A Delsarte–Yudin test of 2 mutually unbiased real bases in dimension 4 as a ground state of 1/(r² + 1) on ℝP³

N = 8 undirected axes in ℝ⁴ act as classical particles. Two at an angle θ have the distance r = sin θ. (As unit quaternions they are orientations of a rigid body, and θ is half the rotation angle.) The energy E sums 1/(r² + 1) over all 28 pairs, and E₀ is its minimum. The candidate is 2 of the 3 mutually unbiased bases that are known to exist here.

Bounds are rounded outwards (lower ones down, upper ones up). Unlike other decimals, differences from a bound (also as percentages) use its printed value.

A vector is orthogonal to the 3 others of its basis, and has squared overlap 1/4 with the 4 in other bases.

With t = cos²θ, a pair has f(t) = 1/(2 − t). The zonal polynomials of ℝP³ are P₁ = (4t − 1)/3, P₂ = (16t² − 12t + 1)/5, P₃ = (64t³ − 80t² + 24t − 1)/7, … Decimals are calculated from unrounded values, and then rounded.
t | partners n | f | P₁ | P₂ | P₃
0 | 3 | 1/2 | −1/3 | 1/5 | −1/7
1/4 | 4 | 4/7 | 0 | −1/5 | 1/7
So E/N = ½ Σ n f = 53/28. The candidate's structure factors S_k = 1 + Σ n P_k are S₁ = 0, S₂ = 4/5, S₃ = 8/7, so it's a 1-design. Any configuration's S_k are sums of squares, and for h = Σ c_k P_k,
2E/N = 8c₀ − h(1) + Σ n (f − h) + Σ_(k≥1) c_k S_k.
A bound needs h ≤ f and c₁, c₂, … ≥ 0.

Interpolating f at its own 0, 1/4, 1/4 gives Newton coefficients 1/2, 2/7, 8/49, and h = 57/98 + (27/98) P₁ + (5/98) P₂. It proves E₀/N ≥ 1.87244, and misses the candidate by (c₂S₂)/2 ≈ 0.0204.

With S₁ = 0 the 7 partners have the mean t = 1/7, so Jensen's inequality suggests a tangent there. At t = 1/7, f = 7/13 and f′ = 49/169, so the tangent is h = 385/676 + (147/676) P₁. The slack f − h = (49/169)(t − 1/7)²/(2 − t) is nonnegative on [0, 1). Hence E₀/N ≥ (8c₀ − h(1))/2 = (8 × 385/676 − 133/169)/2, and
1.88461 ≤ E₀/N ≤ 1.89286.

These bounds differ by 0.00825, which is 5.3% of the 0.157 saved over random positions. Of the slack, 53.8% comes from t = 0 and 46.2% from t = 1/4. The candidate is not a ground state: numerical descent reaches a verified E/N ≤ 1.88778, which is below the candidate's E/N by 0.00508, or 62% of the gap. So 1.88461 ≤ E₀/N ≤ 1.88778.